A Delsarte–Yudin test of a set of 4 × 9 product states as a ground state of 1/r⁶ on ℂP⁵

N = 36 pure states of a system with 6 levels act as classical particles. Unit vectors x and y have the distance r = √(1 − |⟨x,y⟩|²). The energy E sums 1/r⁶ over all 630 pairs, and E₀ is its minimum. The candidate is the products of one each of a qubit's 4 tetrahedral states and a qutrit's 9 equiangular (Hesse) states.

Bounds are rounded outwards (lower ones down, upper ones up). Unlike other decimals, differences from a bound (also as percentages) use its printed value, and shares of the slack are rounded so that they add up.

Squared overlaps multiply. Within the factors they are 1 (×1), 1/3 (×3); 1 (×1), 1/4 (×8).

With t = |⟨x,y⟩|², a pair has f(t) = 1/(1 − t)³. The zonal polynomials of ℂP⁵ are P₁ = (6t − 1)/5, P₂ = (28t² − 14t + 1)/15, P₃ = (120t³ − 108t² + 24t − 1)/35, P₄ = (495t⁴ − 660t³ + 270t² − 36t + 1)/70, P₅ = (2002t⁵ − 3575t⁴ + 2200t³ − 550t² + 50t − 1)/126, … Decimals are calculated from unrounded values, and then rounded.
t | partners n | f | P₁ | P₂ | P₃ | P₄ | P₅
1/12 | 24 | 1728/1331 | −1/10 | 1/540 | 23/2520 | −53/7680 | 8105/2239488
1/4 | 8 | 64/27 | 1/10 | −1/20 | 1/280 | 127/17920 | −29/7168
1/3 | 3 | 27/8 | 1/5 | −1/27 | −1/63 | 1/105 | 17/15309
So E/N = ½ Σ n f = 17320625/574992. The candidate's structure factors S_k = 1 + Σ n P_k are S₁ = 0, S₂ = 8/15, S₃ = 6/5, S₄ = 103/112, S₅ = 115159/108864, so it's a 1-design. Any configuration's S_k are sums of squares, and for h = Σ c_k P_k,
2E/N = 36c₀ − h(1) + Σ n (f − h) + Σ_(k≥1) c_k S_k.
A bound needs h ≤ f and c₁, c₂, … ≥ 0.

Interpolating f at its own 1/12, 1/12, 1/4, 1/4, 1/3, 1/3 gives Newton coefficients 1728/1331, 62208/14641, 575488/43923, 1368064/43923, 1126496/14641, 2510256/14641, and h = 2.308 + 12.655 P₁ + 30.306 P₂ + 40.234 P₃ + 29.931 P₄ + 10.791 P₅. It proves E₀/N ≥ −21.57, and misses the candidate by (c₂S₂ + c₃S₃ + c₄S₄ + c₅S₅)/2 ≈ 51.7.

With S₁ = 0 the 35 partners have the mean t = 1/7, so Jensen's inequality suggests a tangent there. At t = 1/7, f = 343/216 and f′ = 2401/432, so the tangent is h = 4459/2592 + (12005/2592) P₁. The slack f − h = (49/432)(t − 1/7)²(89 − 126t + 49t²)/(1 − t)³ is nonnegative on [0, 1). Hence E₀/N ≥ (36c₀ − h(1))/2 = (36 × 4459/2592 − 343/54)/2, and
27.78 ≤ E₀/N ≤ 30.13.

These bounds differ by 2.35, which is 17% of the 13.6 saved over random positions. Of the slack, 21.2% comes from t = 1/12, 32.0% from t = 1/4 and 46.8% from t = 1/3. The candidate is not a ground state: numerical descent reaches a verified E/N ≤ 27.79, which is below the candidate's E/N by 2.33, or 99% of the gap. So 27.78 ≤ E₀/N ≤ 27.79.